Cutting a C₁₇H₁₃ cation with three hexagons into fragments: lower bounds in the Hubbard model

The neutral parent is C₁₇H₁₃, with the SMILES [CH2]c1ccc2c(-c3ccccc3)cccc2c1. Its 17 carbons, numbered in that order, have one π orbital each, and the 19 bonds are 1–2–…–12, 13–14–15–16–17, 2–17, 5–16, 6–13 and 7–12. The Hamiltonian is H = −t Σ hᵢⱼ + U Σ nᵢ↑nᵢ↓, where hᵢⱼ = Σσ (c†ᵢσ cⱼσ + h.c.) hops along a bond. Here t = 1 and U = 4, so energies are in units of t.

We bound E₀, the lowest energy of this finite lattice model with 16 π electrons, using interacting pieces of at most six atoms.

Bounds are rounded outwards (lower ones down, upper ones up), unless marked “about”. Gaps and percentages come from the printed numbers.

From above, the best determinant found, with Sᶻ = 1, gives −9.663 and a matrix-product state of bond dimension 200 gives E₀ ≤ −11.969, with a hopping energy of −18.6. For a lower bound, put xᵢ = nᵢ − 1 and qᵢ = xᵢ²/2. Since Σxᵢ = −1, the on-site terms equal 4Σqᵢ − 2, and any multiple μ(Σxᵢ + 1) can be subtracted. If H is cut into pieces, E₀ is at least the sum of their lowest eigenvalues, each taken over all electron numbers N and spins S (Anderson's bound).

Start with the bonds. Each term is shared equally among those of the 19 pieces that contain it. Here μ = −2.4, which leaves a constant of 0.4. Like pieces share a row.

piece | how many | N, S | energy ≥
−h₁₂ + 4q₁ + (4/3)q₂ + 2.4x₁ + 0.8x₂ | 1 | 1, 1/2 | −1.276
−h₂₃ + (4/3)q₂ + 2q₃ + 0.8x₂ + 1.2x₃ | 8 | 2, 0 | −1.350
−h₃₄ + 2(q₃ + q₄) + 1.2(x₃ + x₄) | 7 | 2, 0 | −1.237
−h₅₆ + (4/3)(q₅ + q₆) + 0.8(x₅ + x₆) | 3 | 2, 0 | −1.442

So E₀ ≥ 0.4 − 1.276 − 8×1.350 − 7×1.237 − 3×1.442 = −24.661. The pieces' ground states disagree: ⟨q₂⟩ is 0.158 in {2, 3} but 0.217 in {1, 2} (the symmetry-averaged trial state has 0.150). Moving a little of a term to the piece where it contributes the higher energy raises the sum.

The next table tunes the shares, then adds a free-electron piece that spans the whole graph (its minimum is −Σ|one-electron levels|), and then lets overlapping pieces trade terms Sᵢ·Sⱼ, xᵢxⱼ and longer hops that cancel in the sum. Each entry has its own tuned μ. A piece that lies inside a larger one is dropped. A linking piece is a bond that those rings miss, with its neighbours if that makes at most six.

pieces | how many | atoms in each | equal | tuned | free piece | trades | gap/hopping energy | seconds
bonds | 19 | 2 | −24.64 | −24.48 | −19.28 | −19.28 | 39% | 2.9
stars (an atom and its neighbours) | 16 | 3–4 | −15.77 | −14.51 | −14.51 | −14.40 | 13% | 6.6
connected triples | 26 | 3 | −17.23 | −16.35 | −15.95 | −15.61 | 20% | 9.8
hexagons with linking pieces | 5 | 4–6 | −14.16 | −13.53 | −13.50 | −13.30 | 7.2% | 18
connected sets of four | 40 | 4 | −16.98 | −14.07 | −14.07 | −13.77 | 9.7% | 44
bonds with all their neighbours | 18 | 4–6 | −15.47 | −13.71 | −13.71 | −13.39 | 7.6% | 53

For the hexagons with linking pieces, the three steps remove 29%, 1% and 9% of the equal shares' gap. Without the free piece, the tuned bonds do worse than simply dropping U, which gives about −22.83.

Here is a whole certificate on the hexagons with linking pieces, with the shares from the column “tuned” rounded. Here μ = −1.1, which leaves a constant of −0.9. A piece's slack is its mean in the trial state less its bound.

piece | copies | N, S | energy ≥ | slack
−h₁₂ − 0.5(h₂₃ + h₂,₁₇) + 4q₁ + 2.9q₂ + 0.6q₃ + 0.2q₁₇ + 1.1x₁ + 0.6x₂ + 0.2x₃ + 0.1x₁₇ | 1 | 3, 1/2 | −1.353 | 0.142
−0.5(h₂₃ + h₂,₁₇) − (h₃₄ + h₄₅ + h₁₆,₁₇) − 0.6h₅,₁₆ + 1.1q₂ + 3.4q₃ + 4q₄ + 2.3q₅ + 2.2q₁₆ + 3.8q₁₇ + 0.5(x₂ + x₅ + x₁₆) + 0.9x₃ + 1.1x₄ + x₁₇ | 1 | 6, 0 | −3.151 | 0.533
−0.7h₅₆ − h₆₇ − 0.5h₆,₁₃ − 0.3(h₇₈ + h₇,₁₂) + 0.6q₅ + 3.1q₆ + 2.5q₇ + 0.4(q₈ + q₁₂ + q₁₃) + 0.2x₅ + 0.7x₆ + 0.4x₇ + 0.1(x₈ + x₁₂ + x₁₃) | 1 | 6, 0 | −1.915 | 0.391
−0.3h₅₆ − 0.4h₅,₁₆ − 0.5h₆,₁₃ − (h₁₃,₁₄ + h₁₄,₁₅ + h₁₅,₁₆) + 1.1q₅ + 0.9q₆ + 3.6q₁₃ + 4(q₁₄ + q₁₅) + 1.8q₁₆ + 0.4(x₅ + x₆) + x₁₃ + 1.1(x₁₄ + x₁₅) + 0.6x₁₆ | 1 | 5, 1/2 | −2.855 | 0.469
−0.7(h₇₈ + h₇,₁₂) − (h₈₉ + h₉,₁₀ + h₁₀,₁₁ + h₁₁,₁₂) + 1.5q₇ + 3.6(q₈ + q₁₂) + 4(q₉ + q₁₀ + q₁₁) + 0.7x₇ + x₈ + x₁₂ + 1.1(x₉ + x₁₀ + x₁₁) | 1 | 6, 0 | −3.428 | 0.098

So E₀ ≥ −0.9 − 1.353 − 3.151 − 1.915 − 2.855 − 3.428 = −13.602. The slacks add up to 1.633, which is this certificate's gap, and 33% of that lies in the piece on {2, 3, 4, 5, 16, 17}. The best entry in the table of all the cuts gives −13.30 ≤ E₀ ≤ −11.969.